Ground-state conditions on ⟨X⟩ for the transverse-field Ising ferromagnet on the square-hexagon-dodecagon lattice, J = (−1, −0.2, −0.8), h = 1.2

Spins 1/2 with Pauli matrices X, Y, Z sit on the infinite square-hexagon-dodecagon lattice (4.6.12). Its 2D cell has twelve sites (A1 to A12), and A10(−1,1) is A10 shifted by (−1,1) cells. Each cell's 18 bonds form three symmetry classes:
class 1, J₁ = −1: A1–A4, A2–A3, A5–A6, A7–A9, A8–A11, A10–A12 (making dimers)
class 2, J₂ = −0.2: A1–A2, A3–A4, A5–A11, A6–A8, A7–A10, A9–A12 (making dimers)
class 3, J₃ = −0.8: A1–A5, A2–A10(−1,1), A3–A8(0,1), A4–A9, A6–A7, A11–A12(−1,0) (making dimers)
H = Σ J ZᵢZⱼ − h Σ Xᵢ counts each bond once, with h = 1.2. Bound x, the mean of ⟨X⟩ over the sites, from both sides, for every periodic state that has the least energy per site, e.

Bounds and ranges are rounded outwards (lower ends down, upper ends up). Widths and percentages come from the printed numbers.

Let z₁, z₂, z₃ be the means of ⟨ZZ⟩ over each class and x that of ⟨X⟩ over the sites. Then e = −0.5 z₁ − 0.1 z₂ − 0.4 z₃ − 1.2 x. A ground state is stationary, ⟨[H, O]⟩ = 0 for any local O. It is also stable, ⟨P†[H, P]⟩ ≥ 0, as no local operator P can lower its energy (Bratteli–Kishimoto–Robinson). Both conditions are linear in the state, so they survive averaging over symmetries.

Call A1 site 0 and its neighbours A4, A2, A5 sites 1 to 3. Then
  [H, Z₀]/2i = 1.2 Y₀
  [H, Y₀]/2i = −1.2 Z₀ + X₀Z₁ + 0.2 X₀Z₂ + 0.8 X₀Z₃
For P = aZ₀ + ibY₀, stability reads a²(1.2 x) + 2ab(1.2) + b²(1.2 x + z₁ + 0.2 z₂ + 0.8 z₃) ≥ 0 for all real a and b. So x > 0 and, since |⟨ZZ⟩| ≤ 1, the determinant gives 1.2 x² + 2x ≥ 1.2. That alone proves x ≥ 0.468.
Stationarity of Y₀Z₁, with equivalent strings merged, is
  x + 1.2 ⟨Y₀Y₁⟩ − 1.2 z₁ + 0.2 ⟨X₀Z₁Z₂⟩ + 0.8 ⟨X₀Z₁Z₃⟩ = 0.

Any state bounds e from above. These repeat a unit along the given cell vectors, perhaps with commuting or disjoint gates on top, so that interval arithmetic can evaluate them on the infinite lattice.
optimized unit | repeated by | e ≤
twelve unentangled spins | (1,0) (0,1) | −1.36 + 10⁻⁶
twelve spins with 18 commuting gates exp(−iθSᶻSᶻ), one a bond, in local axes | (1,0) (0,1) | −1.3853
two 12-site clusters | (1,0) (1,−2) | −1.3922
one 12-site cluster joined by two 4-site gates | (1,0) (0,1) | −1.3936

The matrix ⟨P†Q⟩ over any list of operators is positive semidefinite in every state. A ground state averaged over symmetries keeps its energy, so entries can be equated under translations and 12 point operations, and many vanish or coincide by spin symmetries and time reversal. Optimizing over the remaining entries, or moments, is a semidefinite program, whose dual certificate is verified in interval arithmetic. The list is centred on A1, with 1 included, and reach is the sum of an operator's sites' distances from the centre, in bonds. This positivity uses X, Y, Z to reach 3 (48); H's own bond strings to reach 3 (9); other Pauli strings on bonds to reach 3 (72); products of spins two steps apart to reach 2 (72). Stability uses X, Y, Z to reach 2 (27); bond strings to reach 1 (27). The equations come from those short products O of two listed operators whose commutator needs no new moment. Each row minimizes and maximizes x, and also e where no trial energy is assumed.
row | constraints | moments | equations | x | width, of the possible 2 | e | seconds for x
1 | positivity, and e at most the unentangled state's | 1444 | 0 | 0.481 to 0.935 | 23% | ≥ −1.4036 | 3
2 | positivity, and e at most the best trial state's | 1444 | 0 | 0.615 to 0.846 | 12% | ≥ −1.4036 | 4
3 | positivity and stationarity, with no trial state | 1444 | 103 | −0.833 to 0.833 | 83% | −1.4031 to 1.4031 | 4
4 | row 3, and stability for P on one site | 1444 | 103 | 0.591 to 0.833 | 12% | −1.4031 to −1.2304 | 5
5 | row 3, and stability for sums of one-site operators | 1444 | 103 | 0.621 to 0.833 | 11% | −1.4031 to −1.3059 | 4
6 | row 5, with bond strings in those sums | 1444 | 103 | 0.697 to 0.825 | 6.4% | −1.4031 to −1.3790 | 5
7 | row 6 without stationarity | 1444 | 0 | 0.685 to 0.838 | 7.7% | −1.4036 to −1.3729 | 6
8 | row 6, and e at most the best trial state's | 1444 | 103 | 0.697 to 0.806 | 5.5% | ≥ −1.4031 | 7
9 | row 8 with longer lists | 3596 | 395 | 0.705 to 0.802 | 4.9% | ≥ −1.4001 | 78

Row 9 takes X, Y, Z to reach 4 (75); H's own bond strings to reach 5 (18); three-spin products to reach 2 (81) for positivity and X, Y, Z to reach 4 (75) for stability. The trial energy alone (row 2) leaves a window of 0.231, stability and stationarity alone (row 6) leave 0.128, and together (row 8) they leave 0.109. With no wavefunction at all, the conditions prove e ≤ −1.3790, which beats the unentangled state but not the best one.

The rows' certificates aren't printed. Row 9 gives the best lower bound on e, and a trial state the best upper one. So −1.4001 ≤ e ≤ −1.3936, which is 0.0336 to 0.0401 below the unentangled state's −1.36. Quantum Monte Carlo on 768 sites at temperature 1/10 gives an uncertified −1.3941 ± 0.0004.
The result is 0.705 ≤ x ≤ 0.802, from row 9. The unentangled state has 0.600, which is ruled out, and the best trial state has 0.737. Row 8 also bounds other symmetry-averaged means:
mean | proved range
z₁ | 0.476 to 0.583
z₂ | 0.174 to 0.469
z₃ | 0.425 to 0.555
ZZ on A1–A3 (2 steps apart) | 0.159 to 0.461
ZZ on A1–A6 (2 steps apart) | 0.313 to 0.491
ZZ on A1–A7 (3 steps apart) | 0.276 to 0.476

At other fields, row 6 needs no trial state to give:
h | x | e | width of e's range, relative to its lower end
0.45 | 0.229 to 0.355 | −1.0513 to −0.8585 | 18%
0.7 | 0.368 to 0.555 | −1.1271 to −0.9851 | 13%
0.95 | 0.522 to 0.722 | −1.2423 to −1.1709 | 5.7%
1.45 | 0.851 to 0.885 | −1.6054 to −1.5996 | 0.36%
1.7 | 0.913 to 0.919 | −1.8287 to −1.8274 | 0.071%
2.2 | 0.953 to 0.954 | −2.2974 to −2.2971 | 0.013%